Density-matrix bounds for disilene (H₂SiSiH₂) as the Si1–Si2 bond stretches, (4e, 4o)

The model geometry is C2h, with these bond lengths in Å: Si1–Si2 2.15; Si1–H1, Si1–H2, Si2–H3, Si2–H4 1.49. Angle: H1–Si1–Si2 120°. Dihedrals: H1–Si1–Si2–H3 31°, H2–Si1–Si2–H3 180°. From there Si1–Si2 is set to r = 1.8, 2.15, 2.6, 3.1, 3.7, 4.3 and 5.4 Å, the pieces moving rigidly. At each point H is the Coulomb Hamiltonian of 4 electrons in the 4 natural orbitals of a ¹Ag CASSCF/cc-pVDZ solution, with 14 inner orbitals (5 ag, 2 bg, 2 au, 5 bu) kept full. This finite model is defined by its integrals in double precision, and its lower bounds say nothing about the continuum.

Orbitals at 2.15 Å (C2h labels; main atomic weights):
1 (ag): σ(Si1–Si2); Si 3p 64%, Si 3s 30%
2 (bu): π(Si1–Si2); Si 3p 92%
3 (ag): π*(Si1–Si2); Si 3p 93%
4 (bu): σ*(Si1–Si2); Si 3s 49%, Si 3p 38%

E(r) is H's lowest singlet eigenvalue, in millihartree (mEh) from −580.111 hartree. The correlation energy will mean its depth below the restricted Hartree–Fock solution of H that is reached from Φ, the closed-shell determinant of these orbitals with most weight in that state. How do the lower bounds hold up along this path, and do MP2 or coupled cluster fall below them?

Energy bounds are rounded outwards (lower ones down, upper ones up), and MP2, CCSD and CCSD(T) energies towards E. The bounds' gaps, and the percentages that follow, come from the printed numbers, and are rounded up where marked ≤.

⟨H⟩ is linear in the one- and two-electron density matrices (the moments), so its minimum under conditions that every state obeys is a lower bound, here certified in interval arithmetic. The minimizing moments are called the optimum. With annihilators a, occupations n = a†a and their total N, ⟨B†B⟩ ≥ 0 for any linear combination B of monomials aa (D), a†a† (Q) or a†a (G). For aaa (T1) or a†aa (T2), the three-electron terms cancel in ⟨B†B + BB†⟩ ≥ 0. The moments are spin-invariant, and obey the sum rules ⟨X(N − 4)⟩ = ⟨XS_z⟩ = 0 for X = 1 or a†a.

Full CI gives the trial state Ψ (¹Ag), which is numerically exact, so the gaps below are the lower bounds' own slack.
r | natural occupations | weight of Φ | correlation energy | E ≤
1.8 Å | 1.99 1.94 0.06 0.01 | 0.96 | 27.3 | 46.211
2.15 Å | 1.98 1.88 0.12 0.02 | 0.93 | 39.4 | −39.838
2.6 Å | 1.95 1.74 0.26 0.05 | 0.85 | 59.3 | −15.353
3.1 Å | 1.89 1.55 0.45 0.12 | 0.73 | 69.8 | 35.573
3.7 Å | 1.92 1.87 0.12 0.09 | 0.90 | 42.8 | 61.236
4.3 Å | 1.91 1.89 0.11 0.10 | 0.90 | 44.0 | 56.033
5.4 Å | 1.90 1.89 0.10 0.10 | 0.90 | 44.0 | 53.827

Lower bounds, with each gap as a share of the correlation energy:
r | DQ | DQG | DQG+T1 | DQG+T1+T2
1.8 Å | 11.7 (126%) | 45.721 (1.8%) | 46.135 (0.28%) | 46.210 (≤ 0.0037%)
2.15 Å | −94.8 (139%) | −41.006 (3.0%) | −40.004 (0.42%) | −39.839 (≤ 0.0026%)
2.6 Å | −116.5 (171%) | −18.03 (4.5%) | −15.713 (0.61%) | −15.427 (0.12%)
3.1 Å | −143.7 (257%) | 32.63 (4.2%) | 35.170 (0.58%) | 35.385 (0.27%)
3.7 Å | −62.0 (288%) | 60.299 (2.2%) | 61.182 (0.13%) | 61.235 (≤ 0.0024%)
4.3 Å | −109.0 (375%) | 55.928 (0.24%) | 56.014 (0.043%) | 56.032 (≤ 0.0023%)
5.4 Å | −167 (502%) | 53.816 (0.025%) | 53.820 (0.016%) | 53.826 (≤ 0.0023%)
mean seconds | 0.01 | 0.02 | 0.02 | 0.04

Next is the DQG optimum, uncertified. An eigenvalue is the least value of a condition's mean square over B with coefficients of norm 1 (– if above −10⁻⁵).
r | DQG gap | largest difference from Ψ's occupations | T1 eigenvalue | T2 eigenvalue | gap closed by T1
1.8 Å | 0.490 | 0.0014 | −0.0022 | −0.0039 | 84%
2.15 Å | 1.168 | 0.0067 | −0.0027 | −0.0049 | 86%
2.6 Å | 2.677 | 0.0056 | −0.0080 | −0.013 | 87%
3.1 Å | 2.943 | 0.016 | −0.015 | −0.027 | 86%
3.7 Å | 0.937 | 0.0052 | −0.0083 | −0.013 | 94%
4.3 Å | 0.105 | 0.0017 | −0.0021 | −0.0056 | 82%
5.4 Å | 0.011 | 0.0001 | −0.00005 | −0.00052 | 36%

At 2.15 Å, Ψ has the leading weights |2200⟩ 0.929, |2020⟩ 0.054, |1111⟩ 0.011 (digits are occupations of that point's natural orbitals, in order). The DQG optimum violates T1, for example on orbitals 2 [π(Si1–Si2)], 3 [π*(Si1–Si2)] and 4 [σ*(Si1–Si2)]. Take B₁ = a₄↓a₃↑a₂↑ and B₂ = a₄↑a₃↑a₂↓ (braces are anticommutators).
rounded mean of | Ψ | DQG
{B₁†, B₁} = n₂↑n₃↑n₄↓ + (1−n₂↑)(1−n₃↑)(1−n₄↓) = 1 − n₂↑ − n₃↑ − n₄↓ + n₂↑n₃↑ + n₂↑n₄↓ + n₃↑n₄↓ | 0.0026 | 0.0022
{B₂†, B₂} = n₂↓n₃↑n₄↑ + (1−n₂↓)(1−n₃↑)(1−n₄↑) | 0.0012 | −0.0002
{B₁†, B₂} = [n₃↑ + (1−n₃↑)]a†₂↑a†₄↓a₄↑a₂↓ = a†₂↑a†₄↓a₄↑a₂↓ | 0.0017 | 0.0021
The last column's −0.0002 for B₂ is already impossible, and the cross term makes it worse. For B = B₁ − B₂, ⟨B†B + BB†⟩ = 0.0022 − 0.0002 − 2×0.0021 = −0.0022, against 0.0004 in Ψ. Alone, this 2×2 block gives E ≥ −40.832, closing 15% of the gap.

At 3.1 Å, where the DQG gap is largest in mEh, Ψ has the leading weights |2200⟩ 0.731, |2020⟩ 0.198, |0202⟩ 0.029. The DQG optimum violates T1, for example on orbitals 1 [σ(Si1–Si2)], 2 [π(Si1–Si2)], 3 [π*(Si1–Si2)] and 4 [σ*(Si1–Si2)]. Take B₁ = a₃↓a₃↑a₁↑ and B₂ = a₄↑a₃↓a₂↑.
rounded mean of | Ψ | DQG
{B₁†, B₁} = n₁↑n₃↑n₃↓ + (1−n₁↑)(1−n₃↑)(1−n₃↓) = 1 − n₁↑ − n₃↑ − n₃↓ + n₁↑n₃↑ + n₁↑n₃↓ + n₃↑n₃↓ | 0.227 | 0.230
{B₂†, B₂} = n₂↑n₃↓n₄↑ + (1−n₂↑)(1−n₃↓)(1−n₄↑) | 0.012 | 0.006
{B₁†, B₂} = −[n₃↓ + (1−n₃↓)]a†₁↑a†₃↑a₄↑a₂↑ = −a†₁↑a†₃↑a₄↑a₂↑ | −0.048 | −0.053
In the last column the cross term's size exceeds the Cauchy–Schwarz limit √(0.230×0.006) = 0.037. For B = B₁ + 4B₂, ⟨B†B + BB†⟩ = 0.230 + 16×0.006 − 8×0.053 = −0.098, against 0.035 in Ψ. Alone, this 2×2 block gives E ≥ 32.74, closing 3.7% of the gap.

MP2, CCSD (iterated from the CISD amplitudes) and CCSD(T) are floating-point values for the same H, on the restricted Hartree–Fock solution that Φ relaxes to. A value below a lower bound is marked with the first rung that shows it. Unmarked values lie above E.
r | HOMO–LUMO gap (hartree) | MP2 | CCSD | CCSD(T)
1.8 Å | 0.48 | 55.2 | 46.252 | 46.244
2.15 Å | 0.37 | −25.6 | −39.679 | −39.724
2.6 Å | 0.29 | 8.4 | −14.24 | −14.91
3.1 Å | 0.26 | 81.7 | 42.2 | 37.18
3.7 Å | 0.42 | 86.1 | 61.340 | 61.269
4.3 Å | 0.45 | 81.5 | 56.082 | 56.053
5.4 Å | 0.47 | 79.2 | 53.828 | 53.825 < DQG+T1+T2
CCSD(T) is below this H's exact energy at 5.4 Å, by at least 53.826 − 53.825 = 0.001 mEh (0.0023% of the correlation energy).

One point's lower bound and another's upper bound enclose E(5.4 Å) − E(2.15 Å), which the trial energies put at 93.665.
conditions | at least | at most | width over that
DQG | 53.816 − (−39.838) = 93.654 | 53.827 − (−41.006) = 94.833 | 1.3%
DQG+T1 | 53.820 − (−39.838) = 93.658 | 53.827 − (−40.004) = 93.831 | 0.18%
DQG+T1+T2 | 53.826 − (−39.838) = 93.664 | 53.827 − (−39.839) = 93.666 | 0.0021%
DQG proves that 2.15 Å is the lowest of these points in this orbital space, whereas DQ cannot rule out 2.6 Å, 3.1 Å, 3.7 Å, 4.3 Å or 5.4 Å.